Certified correlations of the spin-(½, 1) XY chain with rhombic anisotropy

Each cell n ∈ ℤ has spins aₙ and bₙ of lengths ½ and 1 (ħ = 1), and

H = Σₙ [−aˣₙbˣₙ − bˣₙaˣₙ₊₁ − 0.25 (aʸₙbʸₙ + bʸₙaʸₙ₊₁) − 0.1 [(bˣₙ)² − (bʸₙ)²]].

Bound the mean of O = aˣₙbˣₙ, averaged over n, in every ground state, and then other correlations.

Bounds, including those on probabilities, are rounded outwards (lower ones down, upper ones up). Widths and probabilities come from the printed bounds.

The spectrum of O runs from −0.5 to 0.5. A matrix-product state of bond dimension χ = 8 has energy at most U = −1.058212 per cell. A ground state of H is a trial state for H + tΣₙO, so if that operator's energy is at least L(t), then t⟨O⟩ ≥ L(t) − U.

For t = 0.5, that operator is the sum of the translates of

K = −0.5 aˣ₂bˣ₂ − bˣ₁aˣ₂ − 0.25 aʸ₂bʸ₂ − 0.25 bʸ₁aʸ₂ − 0.065 [(bˣ₁)² − (bʸ₁)²] − 0.035 [(bˣ₂)² − (bʸ₂)²].

The sectors of K begin at −0.8141 for even parity under Π(−1)^(s − m) and −0.8141 for odd. So ⟨O⟩ ≥ (−0.815 + 1.058212)/0.5 ≥ 0.486.

Averaged over translations, any state's density matrix on the consecutive sites a₁, b₁, a₂, b₂, a₃, b₃ (written a₁…b₃) has equal marginals on its first and last four spins. Minimizing the energy over all such matrices, at round values of t picked with hindsight from the optimization below, gives:

t | L(t) | ⟨O⟩
−0.1 | −1.107861 | ≤ 0.49649
−0.05 | −1.083033 | ≤ 0.49642
−0.02 | −1.0681409 | ≤ 0.49645
0.02 | −1.0482905 | ≥ 0.49607
0.05 | −1.033408 | ≥ 0.49608
0.1 | −1.008612 | ≥ 0.49600

With t optimized for each side, and shown rounded, the interval closes as follows. Each row rests on separate certificates, which are not printed. Widths are fractions of the operator's spectral range.

best cluster tried of each length, by L(0) | L(0) | best t (lower, upper) | ⟨O⟩ | width | time
b₁a₂b₂ | −1.0608 | 0.66, −2.036 | 0.4888 to 0.4987 | 0.99% | 0.03 s
a₁…b₂ | −1.05864 | 0.33, −0.58 | 0.4936 to 0.4977 | 0.41% | 0.05 s
b₁…b₃ | −1.058237 | 0.10, −0.116 | 0.49576 to 0.49668 | 0.092% | 0.2 s
a₁…b₃ | −1.058215 | 0.035, −0.037 | 0.49610 to 0.49642 | 0.032% | 2 s

Without any U, a₁…b₃ allows −0.5 to 0.5; with U = −1.0512 (χ = 1), 0.484 to 0.5.

The same method bounds other means. The last two columns, from the density matrix that gives L(0) and from the trial state, are uncertified.

operator | spectral range | proved on a₁…b₃ | width | at L(0) | trial state
aˣₙbˣₙ | 1 | 0.49610 to 0.49642 | 0.032% | 0.49626 | 0.49626
aʸₙbʸₙ | 1 | 0.0272 to 0.0289 | 0.17% | 0.0281 | 0.0281
(bˣₙ)² − (bʸₙ)² | 2 | 0.5152 to 0.5178 | 0.13% | 0.5165 | 0.5165
(bᶻₙ)² | 1 | 0.5218 to 0.5243 | 0.25% | 0.5231 | 0.5230
aᶻₙbᶻₙ | 1 | −0.0299 to −0.0282 | 0.17% | −0.0290 | −0.0290
aˣₙaˣₙ₊₁ | 0.5 | 0.24660 to 0.24687 | 0.054% | 0.24674 | 0.24674
aᶻₙaᶻₙ₊₁ | 0.5 | −0.00044 to 0.00041 | 0.17% | −0.00001 | −0.00002
aʸₙaʸₙ₊₁ | 0.5 | 0.00123 to 0.00209 | 0.17% | 0.00166 | 0.00166
bˣₙbˣₙ₊₁ | 2 | 0.99125 to 0.99191 | 0.033% | 0.99158 | 0.99159

These averages over n have consequences. The spin bₙ has z component 0 with mean probability 47.5 to 47.9%. The sign of ⟨aᶻₙaᶻₙ₊₁⟩ stays open.